An off-centre donor in a parabolic dot and a magnetic field

The confinement has ω_x = 1, ω_y = 1 and ω_z = 1, and B = 1 lies along z. In effective atomic units and without spin, H = ½(p + A)² + ½x² + ½y² + ½(z − 2)² − 1/r, with A = (−½y, ½x, 0). Enclose E, the lowest level with L_z = m = −3, in the 3D continuum.

Bounds, including intermediate ones, are rounded outwards (lower ones down, upper ones up). Gaps and percentages come from the printed numbers.

In this sector H = H₀ − 1/r with H₀ = ½p² + 0.625ρ² + ½z² − 2z + 0.5, where ρ² = x² + y². Its transverse frequency is 1.118. Its spectrum in the sector starts at E₀ = 4·1.118 + 0.5·1 − 1.5 ≈ 3.472.

Dropping the harmonic terms leaves the Coulomb level n = 4, so E ≥ −1/32 − 1.5. By the diamagnetic inequality, 0.24(p + A)² − 1/r ≥ −0.5/0.48. The rest of H is at least 2.6467, so E ≥ 1.6050. The tangent 0.625ρ² ≥ 3.2863 − 4.32/ρ² turns |m| = 3 into 0.6 and n into 1.6, so dropping the well in z, E ≥ 1.5909. Giving 0.05p² to the attraction puts its level n = 4 at −0.03125/0.1. Then H₀ − 0.05p² starts at 4.9721·√0.9 − 1.5 ≥ 3.2169. Together, E ≥ 2.9044. From above, the trial function r³ e^(−λr) with nℓ = 4f has ⟨H⟩ = 0.5λ² − 0.25λ + 0.5 + 13.75/λ², and λ = 2.4 gives E ≤ 5.1672.

To prove E ≥ ε, show that H − ε has no negative eigenvalue. For a share t of the kinetic energy, write H − ε = [t(p² + λ²)/2 − 1/r] + W. The bracket is diagonal in the Sturmians, which are Coulomb functions with the common exponent λ and ⟨1/r⟩ = 1. Its entries are tλn − 1, with n = radial nodes + ℓ + 1, so only the first few are negative. If W ≥ 0, then W ≥ WP(PWP)⁻¹PW for any projector P (Aronszajn), and with P on a few Sturmians that leaves a finite matrix. For one function φ, with w = ⟨s, Wφ⟩ on each Sturmian s, the determinant changes sign, so that one negative eigenvalue is lifted, if ⟨φ, Wφ⟩ + Σw²/(tλn − 1) < 0. Sturmians left out of a table have w = 0.

Take t = 0.086, λ = 2.5 and ε = 2.98. Then H₀ − 0.043p² starts at 4.97214·√0.914 − 1.5 ≥ 3.2535. That is at least ε + tλ²/2 = 3.24875, so W ≥ 0. For the single Sturmian φ with nℓ = 4f,
  Wφ = [9.14/r − 5.605 + 0.625ρ² + ½z² − 2z]φ.
The table has each operator's element between s and φ at λ = 1. By scaling, w is their sum with the weights −5.605/2.5 = −2.242, 0.625/2.5³ = 0.04, 0.5/2.5³ = 0.032 and −2/2.5² = −0.32, plus 9.14 for s = φ.
s (nℓ) | overlap | ρ² | z² | z | w | tλn − 1 | w²/(tλn − 1)
4f | 4 | 80 | 10 | 0 | 3.692 | −0.14 | −97.36
5f | −√2 | −60√2 | −15√2/2 | 0 | −0.5629 | 0.075 | 4.225
5g | 0 | 0 | 0 | 5√2 | −2.263 | 0.075 | 68.28
6f | 0 | 40 | 5 | 0 | 1.760 | 0.29 | 10.68
6g | 0 | 0 | 0 | −√5 | 0.7155 | 0.29 | 1.765
6h | 0 | −8√5 | 8√5 | 0 | −0.1431 | 0.29 | 0.07061
7f | 0 | −4√30/3 | −√30/6 | 0 | −0.3213 | 0.505 | 0.2044
7h | 0 | 4√15/3 | −4√15/3 | 0 | 0.04131 | 0.505 | 0.0034
The last column and ⟨φ, Wφ⟩ = 3.692 add up to −8.4 < 0. That lifts the bracket's only negative entry, so E ≥ 2.98.

Now P takes all Sturmians with n ≤ N. The upper bound is Rayleigh–Ritz's in the same shells, with its own λ, and both are checked in interval arithmetic.
N | functions | λ | t | lower | upper | gap/binding | seconds, given λ
4 | 1 | 2.7 | 0.078 | 2.98 | 5.2 | 5.8 | 0.01
5 | 3 | 2.9 | 0.066 | 3.02 | 4.2 | 3.1 | 0.01
6 | 6 | 3 | 0.059 | 3.053 | 3.66 | 1.6 | 0.01
8 | 15 | 3 | 0.056 | 3.078 | 3.22 | 0.37 | 0.01
10 | 28 | 3 | 0.05513 | 3.0848 | 3.110 | 0.065 | 0.02
13 | 55 | 4 | 0.03671 | 3.086339 | 3.08726 | 0.0024 | 0.03
17 | 105 | 4 | 0.0367 | 3.086386 | 3.0864237 | 9.8e-5 | 0.08
23 | 210 | 5 | 0.025 | 3.08641727 | 3.08641740 | 3.4e-7 | 0.09
With E₀ ≈ 3.472135955, the binding energy obeys 0.38571855 ≤ E₀ − E ≤ 0.38571869, and relative gaps use its lower end. The earlier lower bounds fall short of the best upper one by 1200% (free atom), 384% (diamagnetic inequality), 388% (tangent), 47% (shared kinetic energy) and 28% (one-function projection).

Keeping only the lowest angular momenta, at N = 17 and the same λ, with t searched afresh:
max ℓ | its weight in ψ at N = 23 (uncertified) | lower | upper
3 | 0.1781 | 2.93 | 5.0
4 | 0.3150 | 3.017 | 4.00
5 | 0.2675 | 3.060 | 3.53
6 | 0.1490 | 3.078 | 3.29
7 | 0.0620 | 3.0841 | 3.168

The best Ritz function's moments (uncertified), with the first trial's in brackets, are ⟨1/r⟩ ≈ 0.393 (0.600), ⟨ρ²⟩ ≈ 3.50 (3.47), ⟨z²⟩ ≈ 4.09 (0.434) and ⟨z⟩ ≈ 1.89 (0).

Other levels, bounded the same way:
sector | level | lower | upper | level − E ≥ | ≤
m = 0 | 1 | 1.05507 | 1.05509 | −2.03135 | −2.03132
m = −1 | 1 | 1.76962 | 1.76965 | −1.31680 | −1.31676
m = −2 | 1 | 2.43524 | 2.43527 | −0.65118 | −0.65114

The sector's lowest level of H + gz is concave in g, and its slope is the mean ⟨z⟩. So the chords between lower bounds at ±g and E ≤ 3.08641740 enclose that mean.
g | lower at g | lower at −g | mean ≥ | ≤
0.6 | 4.03950663 | 1.76521443 | 1.58 | 2.21
0.06 | 3.19815520 | 2.97098882 | 1.862 | 1.924
0.006 | 3.09775701 | 3.07504063 | 1.8899 | 1.8962